BH₂⁶⁺ as a symmetric line, lowest π state: a lower bound from the local energy of a combination of Slater functions

An electron moves around these fixed nuclei, with positions (x, y, z) in bohr:
  1: charge 5 at (0, 0, 0)
  2: charge 1 at (0, 0, 1.6)
  3: charge 1 at (0, 0, −1.6)
E is the lowest level that is odd in x. In atomic units, without the constant repulsion between the nuclei, H = −∇²/2 + V, where V is the sum over the nuclei of −(charge)/(distance from the nucleus). The lowest such state is χ = x times a positive function, as it has no nodes beyond those that its symmetry forces. Since ∇²χ = 0, ∇²(χf) = χΔf, where Δf = ∇²f + 2∇χ·∇f/χ.
A variational calculation with many Gaussians gives E ≈ −4.2680 (computed). The task is to prove a lower bound without a basis set.

Terms that are alike share a coefficient, and are written as sums:
  Σ is over all the nuclei
  Σ_A is over nucleus 1
  Σ_B is over nuclei 2 and 3
  Σ_K is over the pairs (1, 2) and (1, 3), 1.6 apart
  Σ_L is over the pair (2, 3), 3.2 apart
  Σ_T is over the triple (1, 2, 3)
Inside a sum, a, b and d are the electron's distances from the first, second and third nucleus. So |∇a| = 1 and Δa = 4/a, and c = ∇a·∇b is the cosine of the angle between the directions to the two nuclei. Also r² = x² + y² + z².

For a positive function P, which may have cusps but no kink across a surface, the local energy of φ = χP is
  W = Hφ/φ = V − ΔP/(2P).
For any state ψ of this symmetry, integration by parts gives ⟨ψ|H − W|ψ⟩ = ∫|∇ψ − ψ∇φ/φ|²/2 ≥ 0, so E ≥ inf W (Barta's inequality). If P is a linear combination of fixed functions, W ≥ a given bound is one linear constraint on the coefficients for each point, so the best bound comes from linear programs, and needs no integrals. Only a few constraints are active. Adding a multiple of f to P changes W at the rate ((V − W)f − Δf/2)/P. The sum of these rates, weighted by the active constraints' Lagrange multipliers, is the rate at which the best bound starts to change, so it gives the coefficient's sign. The exception is an f that outgrows P far away, as a negative coefficient would then make P negative. Limits are for ε → 0⁺. Where W diverges, the constraint is that its leading coefficient is not negative, and the rates are those of that coefficient. The rates use the printed coefficients. Multipliers and optimized values are only computed. The multipliers add up to 1, apart from those where W diverges, and negligible ones are left out. “Proved” means that P > 0 and W ≥ the bound were verified for all configurations by interval arithmetic on boxes, with 1/r as a coordinate far away, and with each pole bounded through its coefficient. Proved bounds are rounded down, and the gaps and their percentages come from the bounds and E as printed.

Far away, W tends to −k²/2 if P falls off as exp(−kr), so the bound can only approach E if k ≤ √(−2E) ≈ 2.92. Start with equal orbitals on all the nuclei, P = Σ(exp(−2.5a)). At a nucleus, W has a pole with coefficient 5/P minus the charge. For one nucleus of each kind:
  nucleus 1: P ≈ 1.037, coefficient −0.178
  nucleus 2: P ≈ 1.019, coefficient 3.907
A negative pole leaves W unbounded below, so this gives no bound.

Each new term comes from a scan of simple ones, with exponents and constants sized from the variational calculation. Every candidate in turn is added, with all the coefficients roughly optimized, and is set aside if that fails or makes them very large. One of the rest is picked by how close its bound comes to the computed E, with a penalty for a long formula. The other candidates shown are sampled afterwards, favouring those that gain, but leaving out any that beat it or nearly tie. Pairs of the candidates shown are tried too, though some may be skipped. A pair is kept only if it looks clearly better than those tried that include the term picked and have no tiny coefficient. The search also tries dropping a term that it added earlier. These tries are reported only when they are adopted.

Round 1. About 80 candidates are tried for a term βf, including these:
  f = Σ_T(abd exp(−0.84a − 0.84b − 0.84d)).
  f = Σ_A(exp(−2.5a)/(2 + a)), Δf = Σ_A((−10/(a(2 + a)) + 6.25/(2 + a) − 4/(a(2 + a)²) + 5/(2 + a)² + 2/(2 + a)³) exp(−2.5a)).
  f = exp(−2.5√(2 + r²)), Δf = (6.25r²/(2 + r²) + 2.5r²/((2 + r²)√(2 + r²)) − 12.5/√(2 + r²)) exp(−2.5√(2 + r²)).
  f = Σ_L(exp(−2.5a − 1.25b) + exp(−1.25a − 2.5b)), Δf = Σ_L((−10/a − 5/b + 1.5625(5 + 4c)) exp(−2.5a − 1.25b) + (−5/a − 10/b + 1.5625(5 + 4c)) exp(−1.25a − 2.5b)).
  f = Σ_K(ab exp(−2a − 2b)), Δf = Σ_K((4a/b + 4b/a − 12a − 12b + 2c + 8ab − 4ac − 4bc + 8abc) exp(−2a − 2b)).
  f = z² exp(−4√(0.5 + r²)), Δf = (2 + 16r²z²/(0.5 + r²) + 4r²z²/((0.5 + r²)√(0.5 + r²)) − 36z²/√(0.5 + r²)) exp(−4√(0.5 + r²)).
With all the coefficients optimized again:
  f | best β | bound
  Σ_T(abd exp(−0.84a − 0.84b − 0.84d)) | no bound
  Σ_A(exp(−2.5a)/(2 + a)) | 14 | −4.9
  exp(−2.5√(2 + r²)) | −2.6 | −5.4
  Σ_L(exp(−2.5a − 1.25b) + exp(−1.25a − 2.5b)) | −7.4 | −5.8
  Σ_K(ab exp(−2a − 2b)) | −0.71 | −5.6
  z² exp(−4√(0.5 + r²)) | no bound
Keep Σ_A(exp(−2.5a)/(2 + a)), so that P = Σ(exp(−2.5a)) + β Σ_A(exp(−2.5a)/(2 + a)).
With β = 10, E ≥ −4.91 is proved, which leaves a gap of 0.64 to the computed E.
At the optimum, the active constraint is:
  (1) (0, 0, 0.8), 0.80 from nuclei 1 and 2: multiplier 1

Round 2. About 70 candidates are tried for a term γf, including these:
  f = Σ_A(a exp(−2.5a)), Δf = Σ_A((4/a − 15 + 6.25a) exp(−2.5a)). It outgrows P far away, so γ ≥ 0.
  f = Σ_K((a − b)² exp(−1.25a − 1.25b)), Δf = Σ_K((8(a − b)/a − 5(a − b)²/a − 8(a − b)/b − 5(a − b)²/b + 4(1 − c) + 3.125(1 + c)(a − b)²) exp(−1.25a − 1.25b)).
  f = Σ_K((a² − b²) exp(−4a)), Δf = Σ_K((−32a + 16b²/a + 16a² − 16b² + 16bc) exp(−4a)).
  f = Σ_B(a² exp(−2.5a)), Δf = Σ_B((10 − 20a + 6.25a²) exp(−2.5a)). It outgrows P far away, so γ ≥ 0.
With all the coefficients optimized again:
  f | rate at (1) | best γ | bound
  Σ_A(a exp(−2.5a)) | 0.014 | 7.1 | −4.87
  Σ_K((a − b)² exp(−1.25a − 1.25b)) | −0.71 | −1.7 | −4.52
  Σ_K((a² − b²) exp(−4a)) | 0.28 | 0.70 | −4.78
  Σ_B(a² exp(−2.5a)) | −0.22 | no gain (meaning under about 1% of what is left to gain)
Keep Σ_K((a − b)² exp(−1.25a − 1.25b)), so that P = Σ(exp(−2.5a)) + β Σ_A(exp(−2.5a)/(2 + a)) + γ Σ_K((a − b)² exp(−1.25a − 1.25b)).
With γ = −1.7 and β = 40, E ≥ −4.53 is proved, which leaves a gap of 0.26.
At the optimum, the active constraints are:
  (1) (1, 0, 0.3), 1.0 from nucleus 1: multiplier 0.96
  (2) (0, 0, 0.9), 0.70 from nucleus 2: multiplier 0.04

Round 3. So far k = 2.5. Try other values in P = Σ(exp(−ka)) + β Σ_A(exp(−ka)/(2 + a)) + γ Σ_K((a − b)² exp(−0.5ka − 0.5kb)), optimizing the coefficients for each:
  k = 2.1: −4.657
  k = 2.3: set aside (meaning that the optimization failed, or made a coefficient far larger)
  k = 2.5: −4.524
  k = 2.7: −4.740
  k = 2.9: −4.940
So k stays at 2.5.

Round 4. About 70 candidates are tried for a term δf, including these:
  f = Σ_K(exp(−2.5a)/(2 + b)), Δf = Σ_K((−10/(a(2 + b)) + 6.25/(2 + b) − 4/(b(2 + b)²) + 5c/(2 + b)² + 2/(2 + b)³) exp(−2.5a)).
  f = z² exp(−2.5√(2 + r²))/(2 + r²), Δf = (2/(2 + r²) − 22.5z²/((2 + r²)√(2 + r²)) − 18z²/(2 + r²)² + 6.25r²z²/(2 + r²)² + 12.5r²z²/((2 + r²)²√(2 + r²)) + 8r²z²/(2 + r²)³) exp(−2.5√(2 + r²)).
  f = Σ_B(a exp(−4a)), Δf = Σ_B((4/a − 24 + 16a) exp(−4a)).
  f = Σ_A(a exp(−6a)), Δf = Σ_A((4/a − 36 + 36a) exp(−6a)).
  f = Σ_K((a² − b²) exp(−4a)).
With all the coefficients optimized again:
  f | rates at (1), (2) | weighted sum | best δ | bound
  Σ_K(exp(−2.5a)/(2 + b)) | 0.0081, 0.020 | 0.0086 | 130 | −4.325
  z² exp(−2.5√(2 + r²))/(2 + r²) | −0.0021, 0.0089 | −0.0017 | −13 | −4.510
  Σ_B(a exp(−4a)) | −0.0081, 0.055 | −0.0056 | −2.1 | −4.513
  Σ_A(a exp(−6a)) | −0.0078, −0.0082 | −0.0078 | −18 | −4.392
  Σ_K((a² − b²) exp(−4a)) | 0.13, 0.17 | 0.13 | 1.5 | −4.332
Keep Σ_K(exp(−2.5a)/(2 + b)), so that P = Σ(exp(−2.5a)) + β Σ_A(exp(−2.5a)/(2 + a)) + γ Σ_K((a − b)² exp(−1.25a − 1.25b)) + δ Σ_K(exp(−2.5a)/(2 + b)).
With δ = 100, γ = 0.2 and β = 0.6, E ≥ −4.326 is proved, which leaves a gap of 0.058.
At the optimum, the active constraint is:
  (1) (1, 0, 0), 1.0 from nucleus 1: multiplier 1

Round 5. The term Σ_K((a − b)² exp(−1.25a − 1.25b)) now adds little, as the others alone can reach −4.325.
Drop it, so that P = Σ(exp(−2.5a)) + β Σ_A(exp(−2.5a)/(2 + a)) + δ Σ_K(exp(−2.5a)/(2 + b)).
With δ = 140 and β = 0.7, E ≥ −4.325 is proved, which leaves a gap of 0.057.
At the optimum, the active constraint is:
  (1) (1, 0, 0), 1.0 from nucleus 1: multiplier 1

Round 6. About 70 candidates are tried for a term γf, including these:
  f = exp(−2.5√(0.5 + r²)), Δf = (6.25r²/(0.5 + r²) + 2.5r²/((0.5 + r²)√(0.5 + r²)) − 12.5/√(0.5 + r²)) exp(−2.5√(0.5 + r²)).
  f = Σ_L((a − b)² exp(−1.25a − 1.25b)), Δf = Σ_L((8(a − b)/a − 5(a − b)²/a − 8(a − b)/b − 5(a − b)²/b + 4(1 − c) + 3.125(1 + c)(a − b)²) exp(−1.25a − 1.25b)).
  f = Σ_K(a² exp(−2.5b)), Δf = Σ_K((10 − 10a²/b + 6.25a² − 10ac) exp(−2.5b)). It outgrows P far away, so γ ≥ 0.
Two more from the sample are left out, because their weighted sums of rates are unreliable.
With all the coefficients optimized again:
  f | rate at (1) | best γ | bound
  exp(−2.5√(0.5 + r²)) | 0.0047 | 4.5 | −4.308
  Σ_L((a − b)² exp(−1.25a − 1.25b)) | −0.0043 | no gain
  Σ_K(a² exp(−2.5b)) | −0.014 | no gain
Keep exp(−2.5√(0.5 + r²)), so that P = Σ(exp(−2.5a)) + β Σ_A(exp(−2.5a)/(2 + a)) + δ Σ_K(exp(−2.5a)/(2 + b)) + γ exp(−2.5√(0.5 + r²)).
With γ = 4.5, δ = 70 and β = 9, E ≥ −4.309 is proved, which leaves a gap of 0.041.
At the optimum, the active constraints are:
  (1) (0.7, 0, 0), 0.70 from nucleus 1: multiplier 0.93
  (2) (0.2, 0, 0), 0.20 from nucleus 1: multiplier 0.07

Round 7. About 70 candidates are tried for a term ηf, including these:
  f = Σ_K(exp(−3a − 3b)), Δf = Σ_K((−12/a − 12/b + 18 + 18c) exp(−3a − 3b)).
  f = Σ_K(b² exp(−2.5a)), Δf = Σ_K((10 − 10b²/a + 6.25b² − 10bc) exp(−2.5a)). It outgrows P far away, so η ≥ 0.
  f = Σ_T(abd exp(−0.84a − 0.84b − 0.84d)).
Two more from the sample are left out, because their weighted sums of rates are unreliable.
With all the coefficients optimized again:
  f | rates at (1), (2) | weighted sum | best η | bound
  Σ_K(exp(−3a − 3b)) | −0.00078, 0.00053 | −0.00069 | −11 | −4.302
  Σ_K(b² exp(−2.5a)) | −0.063, −0.18 | −0.071 | no gain
  Σ_T(abd exp(−0.84a − 0.84b − 0.84d)) | −0.031, −0.063 | −0.033 | no gain
Keep Σ_K(exp(−3a − 3b)), so that P = Σ(exp(−2.5a)) + β Σ_A(exp(−2.5a)/(2 + a)) + δ Σ_K(exp(−2.5a)/(2 + b)) + γ exp(−2.5√(0.5 + r²)) + η Σ_K(exp(−3a − 3b)).
With η = −11, γ = 4, δ = 70 and β = 8.1, E ≥ −4.303 is proved, which leaves a gap of 0.035.
At the optimum, the active constraints are:
  (1) (0.8, 0, 0), 0.80 from nucleus 1: multiplier 0.93
  (2) (0.17, 0, 0), 0.17 from nucleus 1: multiplier 0.05
  (3) (0, 0, 1), 0.60 from nucleus 2: multiplier 0.02

Round 8. About 70 candidates are tried for a term ζf, including these:
  f = exp(−2.5√(2 + r²)).
  f = exp(−4√(2 + r²)), Δf = (16r²/(2 + r²) + 4r²/((2 + r²)√(2 + r²)) − 20/√(2 + r²)) exp(−4√(2 + r²)).
  f = Σ_K(exp(−1.25a − 1.25b)), Δf = Σ_K((−5/a − 5/b + 3.125(1 + c)) exp(−1.25a − 1.25b)).
  f = Σ_L(exp(−2a − 2b)), Δf = Σ_L((−8/a − 8/b + 8 + 8c) exp(−2a − 2b)).
  f = Σ_K(ab exp(−1.25a − 1.25b)), Δf = Σ_K((4a/b + 4b/a − 2.5a(3 + c) − 2.5b(3 + c) + 2c + 3.125ab(1 + c)) exp(−1.25a − 1.25b)). It outgrows P far away, so ζ ≥ 0.
  f = Σ_K(ab exp(−3a − 3b)), Δf = Σ_K((4a/b + 4b/a − 6a(3 + c) − 6b(3 + c) + 2c + 18ab(1 + c)) exp(−3a − 3b)).
The rates are left out, because not all their weighted sums are reliable.
With all the coefficients optimized again:
  f | best ζ | bound
  exp(−2.5√(2 + r²)) | no gain
  exp(−4√(2 + r²)) | 28 | −4.301
  Σ_K(exp(−1.25a − 1.25b)) | 0.47 | −4.300
  Σ_L(exp(−2a − 2b)) | 290 | −4.297
  Σ_K(ab exp(−1.25a − 1.25b)) | no gain
  Σ_K(ab exp(−3a − 3b)) | 29 | −4.299
Keep Σ_L(exp(−2a − 2b)), so that P = Σ(exp(−2.5a)) + β Σ_A(exp(−2.5a)/(2 + a)) + δ Σ_K(exp(−2.5a)/(2 + b)) + γ exp(−2.5√(0.5 + r²)) + η Σ_K(exp(−3a − 3b)) + ζ Σ_L(exp(−2a − 2b)).
With ζ = 300, η = −30, γ = 13, δ = 130 and β = 49, E ≥ −4.298 is proved, which leaves a gap of 0.030.

In all, P = Σ(exp(−2.5a)) + 49 Σ_A(exp(−2.5a)/(2 + a)) + 130 Σ_K(exp(−2.5a)/(2 + b)) + 13 exp(−2.5√(0.5 + r²)) − 30 Σ_K(exp(−3a − 3b)) + 300 Σ_L(exp(−2a − 2b))
gives E ≥ −4.298. The gap is 0.70% of the binding energy, −E.